The saturation field of the spin-1 XXZ J₁–J₂ chain with biquadratic exchange

Each site n ∈ ℤ has a spin Sₙ of length 1 (ħ = 1), and

H = H₀ − h Sᶻ_total, with H₀ = Σₙ [SˣₙSˣₙ₊₁ + SʸₙSʸₙ₊₁ + 0.5 SᶻₙSᶻₙ₊₁ − 0.5 (SˣₙSˣₙ₊₂ + SʸₙSʸₙ₊₂) − 0.25 SᶻₙSᶻₙ₊₂ − (Sₙ·Sₙ₊₁)²].

Bracket h_sat, the least h at which the polarized state is a ground state.

Bounds and percentage ranges are rounded outwards (lower ends down, upper ends up). Excesses come from the printed numbers.

The polarized state has ⟨H₀⟩ = 0.5 × 1 − 0.25 × 1 − 1 = −0.75 per site. A magnon (one spin lowered by a step) of momentum k costs h + T(k), with T(k) = −0.5 + 2 cos k − cos 2k.

With u = cos k, h + T = h − 2u² + 2u + 0.5. This is h + 0.5 at k = 0 and h − 3.5 at k = π. Over all k, the largest root in h occurs at k = π. Below it a magnon lowers the energy, so h_sat ≥ h₁ = 3.5, where h + T = −2(u − 2)(u + 1).

N magnons that change H₀ by E prove h_sat ≥ −E/N. A site named twice is lowered twice. On Bloch sums of the magnon pairs S₁S₁, S₁S₂, S₁S₃ and S₁S₄ with momentum 0, H₀ changes by [[−5, 4, −1, 0], [4, −2.5, 2, −1], [−1, 2, −1.25, 2], [0, −1, 2, −1]], with lowest level at most −8.6751, so h_sat ≥ 4.3375, above h₁. Each row below limits the span from the first magnon to the last, in sites, which cramps the larger N.

N | greatest span | states | momentum | mean span | h_sat ≥ | above h₁?
2 | 48 | 49 | 0 | 0.8 | 4.3781 | yes
3 | 24 | 324 | π | 4.5 | 4.1646 | yes
4 | 12 | 430 | 0 | 6.4 | 4.3352 | yes
5 | 8 | 378 | π | 5.8 | 4.1149 | yes
6 | 6 | 216 | 0 | 5.2 | 3.7172 | yes

The two magnons favour S₁S₁ (50%), S₁S₂ (34%) and S₁S₃ (10%), with the rest spread over other configurations.

From above, H is the sum of the translates of

K = (1/2) (Sˣ₁Sˣ₂ + Sʸ₁Sʸ₂ + Sˣ₂Sˣ₃ + Sʸ₂Sʸ₃) + (1/4) (Sᶻ₁Sᶻ₂ + Sᶻ₂Sᶻ₃) − (1/2) [Sˣ₁Sˣ₃ + Sʸ₁Sʸ₃ + (S₁·S₂)² + (S₂·S₃)²] − (1/4) Sᶻ₁Sᶻ₃ − h[(1/3) (Sᶻ₁ + Sᶻ₂ + Sᶻ₃)],

whose polarized state lies below all its states with 1, 2, 3 and 4 magnons beyond h ≈ 3.621, 5.528, 3.913 and 2.764 respectively (no larger number needs more than the highest of these), so h_sat ≤ 5.528. Longer runs of sites, and added terms that cancel between translates, give these upper bounds:

cluster | equal shares | best terms added | excess over 4.3781 | time
S₁S₂S₃ | 5.528 | 4.939 | 13% | 0.07 s
S₁…S₄ | 5.306 | 4.702 | 7.4% | 0.1 s
S₁…S₅ | 5.154 | 4.572 | 4.4% | 0.2 s

So 4.3781 ≤ h_sat ≤ 4.572, which exceeds h₁ by 25.0 to 30.7%. The lower bound comes from the row with N = 2 and greatest span 48, and the upper from the row S₁…S₅, by separate certificates that are not printed.

With coupling g on (Sₙ·Sₙ₊₁)², and 2, 3 and 4 magnons kept within spans of only 32, 16 and 10 sites, which can understate or hide their binding:

g | h₁ | reached at | from 2 to 4 magnons | best upper bound on S₁…S₅
−0.25 | 3.5 | k = π | not needed | 3.5001
−0.5 | 3.5 | k = π | 3.5806 (N = 2) | 3.7190
−1.5 | 3.5 | k = π | 5.4563 (N = 2) | 5.6049
−2 | 3.5 | k = π | 6.6180 (N = 2) | 6.7304
−3 | 3.5 | k = π | 9.0289 (N = 2) | 9.1005